Lattice gas on a chain with the infinite-range repulsion 216/r³, altered at short range

Each site of an infinite chain holds at most one classical particle, and every pair at distance r costs V(r) = 216/r³, except that V(2) = 3 and V(4) = 27. Bound the least energy per site, E₀, over all configurations of density θ = 4/11, 3/7, 2/3 or 7/10.

Bounds, including those on the terms of a sum, are rounded outwards (lower ones down, upper ones up). Gaps come from the printed bounds.

Number the particles along the chain. The distance from one to its k-th successor is an integer with mean k/θ. If a potential U is convex, Jensen's inequality says that it costs least when that distance takes only the two nearest integers. Summing over k gives Hubbard's lower bound.

Here V = 216, 3, 8, 27, 1.728, 1, … is not convex, as its second difference is −44.272 at r = 4. The greatest convex U below V differs from it in U(3) = 5/2, U(4) = 2 and U(5) = 3/2.

Another bound treats distances below R exactly, by a linear program over the frequencies of R-site windows. The positive tail can be dropped, or kept as a convex potential by extending it linearly inwards. For R = 5 the extension is 116/25, 3.912, 3.184 and 2.456 at r = 1, 2, 3 and 4, which leaves 5284/25, −0.912, 4.816 and 24.544 for the windows. Hubbard's bound on the convex part is then added to theirs.

At θ = 4/11, k = 1 to 4 cost at least (U(2) + 3U(3))/4 = 2.625, (U(5) + U(6))/2 = 1.25, (3U(8) + U(9))/4 ≥ 0.3904 and U(11) ≥ 0.1622 per particle. Each further 4 in k adds 11 to the distances, and all those terms add at least 0.2543. The sum, times θ, gives E₀ ≥ 1.7025. The most even pattern, 10100100100 repeated, has E ≤ 3.2441. Domains that repeat 10100101001010000 on 17/22 and 10100 on 5/22 of the chain do better, with E ≤ 2.5579. So Hubbard's bound leaves a gap of 33% of that energy. The table gives the lower bounds from windows, with their gaps.

R | tail dropped | tail kept
5 | 1.6363 (36%) | 2.5043 (2.1%)
6 | 2.1861 (15%) | 2.5369 (0.82%)
8 | 2.3293 (8.9%) | 2.5481 (0.38%)
10 | 2.3811 (6.9%) | 2.5522 (0.22%)

So 2.5522 ≤ E₀ ≤ 2.5579.

At θ = 3/7, k = 1 to 3 cost at least (2U(2) + U(3))/3 ≥ 2.83333, (U(4) + 2U(5))/3 ≥ 1.66666 and U(7) ≥ 0.62973 per particle. Each further 3 in k adds 7 to the distances, and all those terms add at least 0.68619. The sum, times θ, gives E₀ ≥ 2.4925. The most even pattern, 1010100 repeated, has E ≤ 6.9149. No period of up to 18 sites does better. So Hubbard's bound leaves a gap of 64%.

R | tail dropped | tail kept
5 | 5.8571 (15%) | 6.9148 (0.0014%)
6 | 6.3508 (8.2%) | 6.9148 (0.0014%)
8 | 6.5836 (4.8%) | 6.9148 (0.0014%)
10 | 6.7042 (3.0%) | 6.9148 (0.0014%)

So 6.9148 ≤ E₀ ≤ 6.9149, which meet to within rounding.

At θ = 2/3, k = 1 to 2 cost at least (U(1) + U(2))/2 = 109.5 and U(3) = 2.5 per particle. Each further 2 in k adds 3 to the distances, and all those terms add at least 4.328. The sum, times θ, gives E₀ ≥ 77.552. The most even pattern, 110 repeated, has E ≤ 89.629. Repeating 111101011010 does better, with E ≤ 88.348. So Hubbard's bound leaves a gap of 12%.

R | tail dropped | tail kept
5 | 85.833 (2.8%) | 88.272 (0.086%)
6 | 86.841 (1.7%) | 88.332 (0.018%)
8 | 87.542 (0.91%) | 88.339 (0.010%)
10 | 87.806 (0.61%) | 88.346 (0.0023%)

So 88.346 ≤ E₀ ≤ 88.348.

At θ = 7/10, k = 1 to 7 cost at least (4U(1) + 3U(2))/7 ≥ 124.714, (U(2) + 6U(3))/7 ≥ 2.571, (5U(4) + 2U(5))/7 ≥ 1.857, (2U(5) + 5U(6))/7 ≥ 1.142, (6U(7) + U(8))/7 ≥ 0.600, (3U(8) + 4U(9))/7 ≥ 0.350 and U(10) = 0.216 per particle. Each further 7 in k adds 10 to the distances, and all those terms add at least 0.658. The sum, times θ, gives E₀ ≥ 92.47. The most even pattern, 1110110110 repeated, has E ≤ 108.37. Domains that repeat 111101011010 on 3/10 and 1111010 on 7/10 of the chain do better, with E ≤ 104.97. So Hubbard's bound leaves a gap of 12%.

R | tail dropped | tail kept
5 | 102.25 (2.6%) | 104.93 (0.038%)
6 | 103.24 (1.6%) | 104.95 (0.019%)
8 | 104.06 (0.87%) | 104.95 (0.019%)
10 | 104.39 (0.55%) | 104.96 (0.0095%)

So 104.96 ≤ E₀ ≤ 104.97, which meet to within rounding.

The linear programs took 0.6 s.